Spin-3/2 Ising model on the 1/5-depleted square lattice, with J₁, J₁′, J₂, h and D

The infinite 1/5-depleted square lattice consists of the integer points (x, y) with x + 2y not divisible by 5, with metric R² = x² + y². Each site has a doubled spin S = ±1 or ±3, and H = Σ J SᵢSⱼ + Σ D Sᵢ² − Σ h Sᵢ, counting each pair once, with couplings labelled by symmetry class.

class | R² | example | pairs per site
1 | 1 | (1,0) to (2,0) | 1
1′ | 1 | (0,1) to (1,1) | 1/2
2 | 2 | (1,0) to (0,1), ends share no class-1 neighbours | 1

Bound the ground-state energy per site, E₀, for (J₁, J₁′, J₂, h, D) = (3, 3, 1, 21, 1), (8, 8, 4, 33, 4), (12, 12, 5, 42, 7) and (12, 6, 3, 79, 7).

With spatial averages M = ⟨S⟩, Q = ⟨S²⟩ and C = ⟨SᵢSⱼ⟩, the energy per site is E = J₁C₁ + (1/2)J₁′C₁′ + J₂C₂ − hM + DQ. An inequality that holds in every state of a small cluster can be averaged over all the cluster's symmetry images. That makes it a linear constraint on these moments in any configuration, periodic or not. Below, a, b, c, … are the values on a cluster's sites, in order, and brackets give the classes of their pairs. Each step adds a constraint that the last optimum violates, and minimizes E again. The steps were picked from a wider search, with the final certificate known.

For (3, 3, 1, 21, 1), E = −21M + Q + 3C₁ + (3/2)C₁′ + C₂. Term by term, E ≥ −223/2 at the moments (M, Q, C₁, C₁′, C₂) = (3, 1, −9, −9, −9).
On the site a (1,0), ⟨(a−2)²⟩ = 4 − 4M + Q ≥ 1, as the sum is odd, so L₁ = 3 − 4M + Q ≥ 0. It was −8 at the last optimum; now linear programming gives E ≥ −207/2 at (3, 9, −9, −9, −9).
On (1,0), (2,0) [in class 1], (a+b−3)² ≥ 1 gives L₂ = 4 − 6M + Q + C₁ ≥ 0. It was −14; now E ≥ −123/2 at (3, 9, 5, −9, −9).
On (0,1), (1,1) [in class 1′], (a+b−3)² ≥ 1 gives L₃ = 4 − 6M + Q + C₁′ ≥ 0. It was −14; now E ≥ −109/2 at (2/3, 9, −9, −9, −9).
On the sites of L₂, (a+b−1)² ≥ 1 gives L₄ = −2M + Q + C₁ ≥ 0. It was −4/3; now E ≥ −105/2 at (1, 9, −7, −7, −9).
On (1,0), (0,1) [in class 2], (a+b−1)² ≥ 1 gives L₅ = −2M + Q + C₂ ≥ 0. It was −2; now E ≥ −101/2 at (1, 9, −7, −7, −7).
On the sites of L₂, −3a − 3b + ab ≥ −9 in all 4² states, so L₆ = 9 − 6M + C₁ ≥ 0. It was −4; now E ≥ −247/6 at (2/3, 9, −5, −9, −23/3).
On the sites of L₃, −3a − 3b + ab ≥ −9 in all 4² states, so L₇ = 9 − 6M + C₁′ ≥ 0. It was −4; now E ≥ −81/2 at (0, 9, −9, −9, −9).
On the right triangle a (1,0), b (0,1), c (1,1) [ac in class 1; bc in 1′; ab in 2], (a+b+c−2)² ≥ 1 gives L₈ = 3 − 12M + 3Q + 2C₁ + 2C₁′ + 2C₂ ≥ 0. It was −24; now E ≥ −57/2 at (3/2, 9, 0, 0, −6).
The certificate is E + 57/2 = 2L₆ + (1/2)L₇ + (1/2)L₈ + (1/2)(9 − Q), in which no term is negative. From above, a search of periodic cells suggests S = −3 where 2x − y ≡ 1, 4, 8, 12 mod 15; otherwise S = +3 (12-site cell). Per cell SᵢSⱼ sums to −36 over 12, −18 over 6 and −36 over 12 pairs, and the moments are (1, 9, −3, −3, −3), so E₀ = −57/2.
Relative to the ordering energy (a uniformly random configuration’s energy minus this one’s), 5 + 57/2 = 67/2, the gap went 248%, 224%, 99%, 78%, 72%, 66%, 38%, 36%, 0, and dropping one constraint reopens it to 24% (L₆), 6.0% (L₇) or 36% (L₈). The simpler choice of S = −3 where 2x − y ≡ 1, 4 mod 10; S = −1 for 7, 8; otherwise S = +3 (8-site cell) has moments (1/2, 7, −6, −2, 0), so the certificate's nonzero terms are L₇ = 4, L₈ = 2 and 9 − Q = 2, and it lies (1/2)·4 + (1/2)·2 + (1/2)·2 = 4 above the lower bound.

For (8, 8, 4, 33, 4), E = −33M + 4Q + 8C₁ + 4C₁′ + 4C₂. With L₁ to L₈, E ≥ −60 at (0, 9, −9, −9, 3).
On the sites of L₈, −6a − 4b − 6c + 3a² + b² + 3c² + 4ab + 6ac + 4bc ≥ −3 in all 4³ states, so L₉ = 3 − 16M + 7Q + 6C₁ + 4C₁′ + 4C₂ ≥ 0. It was −12; now E ≥ −51 at (3/5, 9, −27/5, −27/5, −3/5).
On the sites of L₈, ab + ac + bc ≥ −9 in all 4³ states, so L₁₀ = 9 + C₁ + C₁′ + C₂ ≥ 0. It was −12/5; now E ≥ −142/3 at (2/3, 23/3, −5, −5, 1).
The certificate is E + 142/3 = (41/12)L₆ + (47/72)L₈ + (7/24)L₉ + (55/36)L₁₀. Take S = +1 where 2x − y ≡ 2, 8 mod 15; S = −3 for 3, 7, 11, 14; otherwise S = +3 (12-site cell). Per cell SᵢSⱼ sums to −60 over 12, −6 over 6 and −36 over 12 pairs, and the moments are (2/3, 23/3, −5, −1, −3), so E₀ = −142/3.
Relative to the ordering energy, 20 + 142/3 = 202/3, the gap went 19%, 5.4%, 0, and dropping one constraint reopens it to 20% (L₆), 5.4% (L₈), 1.7% (L₉) or 5.4% (L₁₀). The simpler choice of S = −3 where 2x − y ≡ 1, 4 mod 10; S = −1 for 7, 8; otherwise S = +3 (8-site cell) has moments (1/2, 7, −6, −2, 0), so the certificate's nonzero terms are L₈ = 2 and L₁₀ = 1, and it lies (47/72)·2 + (55/36)·1 = 17/6 above the lower bound.

For (12, 12, 5, 42, 7), E = −42M + 7Q + 12C₁ + 6C₁′ + 5C₂. With L₁ to L₁₀, E ≥ −249/4 at (3/8, 15/2, −27/4, −27/4, 9/2).
On the parallelogram a (1,0), b (0,1), c (1,1), d (0,2), add these lines, whose means follow the arrows:
  −6(a + d) − 12(b + c) → −36M
  3(b² + c²) → 6Q
  4(ac + bd) → 8C₁
  6bc → 6C₁′
  2(ab + cd) → 4C₂
Over 4⁴ states the least sum is −36, so L₁₁ = 18 − 18M + 3Q + 4C₁ + 3C₁′ + 2C₂ ≥ 0. It was −9/2; now E ≥ −231/4 at (3/8, 15/2, −27/4, −9/4, 0).
On the sites of L₁₁, add:
  −12(a + d) − 18(b + c) → −60M
  9(b² + c²) + 3(a² + d²) → 24Q
  16(ac + bd) → 32C₁
  18bc → 18C₁′
  8(ab + cd) → 16C₂
Over 4⁴ states the least sum is −90, so L₁₂ = 45 − 30M + 12Q + 16C₁ + 9C₁′ + 8C₂ ≥ 0. It was −9/2; now E ≥ −960/17 at (9/17, 129/17, −99/17, −27/17, −27/17).
The certificate is E + 960/17 = (49/17)L₆ + (7/34)L₉ + (8/17)L₁₀ + (73/102)L₁₁ + (29/102)L₁₂. Take S = −3 where 2x − y ≡ 1, 4 mod 10; S = −1 for 7, 8; otherwise S = +3 (8-site cell). Per cell SᵢSⱼ sums to −48 over 8, −8 over 4 and 0 over 8 pairs, and the moments are (1/2, 7, −6, −2, 0), so −960/17 ≤ E₀ ≤ −56. The gap, (8/17)·1 = 8/17, comes from L₁₀ = 1. The search did not close it.
Relative to the ordering energy, 35 + 56 = 91, the gap went 6.9%, 1.9%, 0.52%, and dropping one constraint widens it to 13% (L₆), 0.88% (L₉), 1.8% (L₁₀), 3.7% (L₁₁) or 1.9% (L₁₂). The simpler choice of S = −3 where 2x − y ≡ 2, 3 mod 5; otherwise S = +3 (4-site cell) has moments (0, 9, −9, 9, −9), so the certificate's nonzero terms are L₉ = 12, L₁₁ = 18 and L₁₂ = 18, and it lies (7/34)·12 + (73/102)·18 + (29/102)·18 = 348/17 above the lower bound.

For (12, 6, 3, 79, 7), E = −79M + 7Q + 12C₁ + 3C₁′ + 3C₂. With L₁ to L₁₂, E ≥ −341/4 at (7/4, 5, 3/2, 3/2, −3/2).
On the sites of L₈, (a+b+c−4)² ≥ 1 gives L₁₃ = 15 − 24M + 3Q + 2C₁ + 2C₁′ + 2C₂ ≥ 0. It was −9; now E ≥ −80 at (1, 5, −3, −3, 3).
On a cluster of 4 sites, optimized weights (not listed), checked on all 4⁴ states, give L₁₄ = 105 − 182M + 28Q + 28C₁ + 13C₁′ + 12C₂ ≥ 0. It was −24; now E ≥ −2381/31 at (40/31, 5, −39/31, 129/31, −75/31).
On the sites of L₁₁, add:
  −16(b + c) − 18(a + d) → −68M
  3(a² + d²) + b² + c² → 8Q
  4(ac + bd) → 8C₁
  2bc → 2C₁′
  2(ab + cd) → 4C₂
Over 4⁴ states the least sum is −54, so L₁₅ = 27 − 34M + 4Q + 4C₁ + C₁′ + 2C₂ ≥ 0. It was −80/31; now E ≥ −229/3 at (4/3, 5, −1, 5/3, 1/3).
The certificate is E + 229/3 = (29/60)L₂ + (313/60)L₆ + (13/60)L₁₃ + (11/60)L₁₄ + (11/60)L₁₅. Take S = +1 where 2x − y ≡ 2, 8 mod 15; S = −1 for 3, 7, 11, 14; otherwise S = +3 (12-site cell). Per cell SᵢSⱼ sums to −12 over 12, 10 over 6 and 4 over 12 pairs, which matches the optimum, so E₀ = −229/3.
Relative to the ordering energy, 35 + 229/3 = 334/3, the gap went 8.0%, 3.3%, 0.42%, 0, and dropping one constraint reopens it to 0.49% (L₂), 18% (L₆), 0.35% (L₁₃), 3.3% (L₁₄) or 0.42% (L₁₅). The simpler choice of S = −1 where 2x − y ≡ 1, 4 mod 10; S = +1 for 7, 8; otherwise S = +3 (8-site cell) has moments (3/2, 5, 0, 1, 2), so the certificate's nonzero terms are L₁₄ = 9 and L₁₅ = 1, and it lies (11/60)·9 + (11/60)·1 = 11/6 above the lower bound.

The searches whose results were kept took 0.5 s.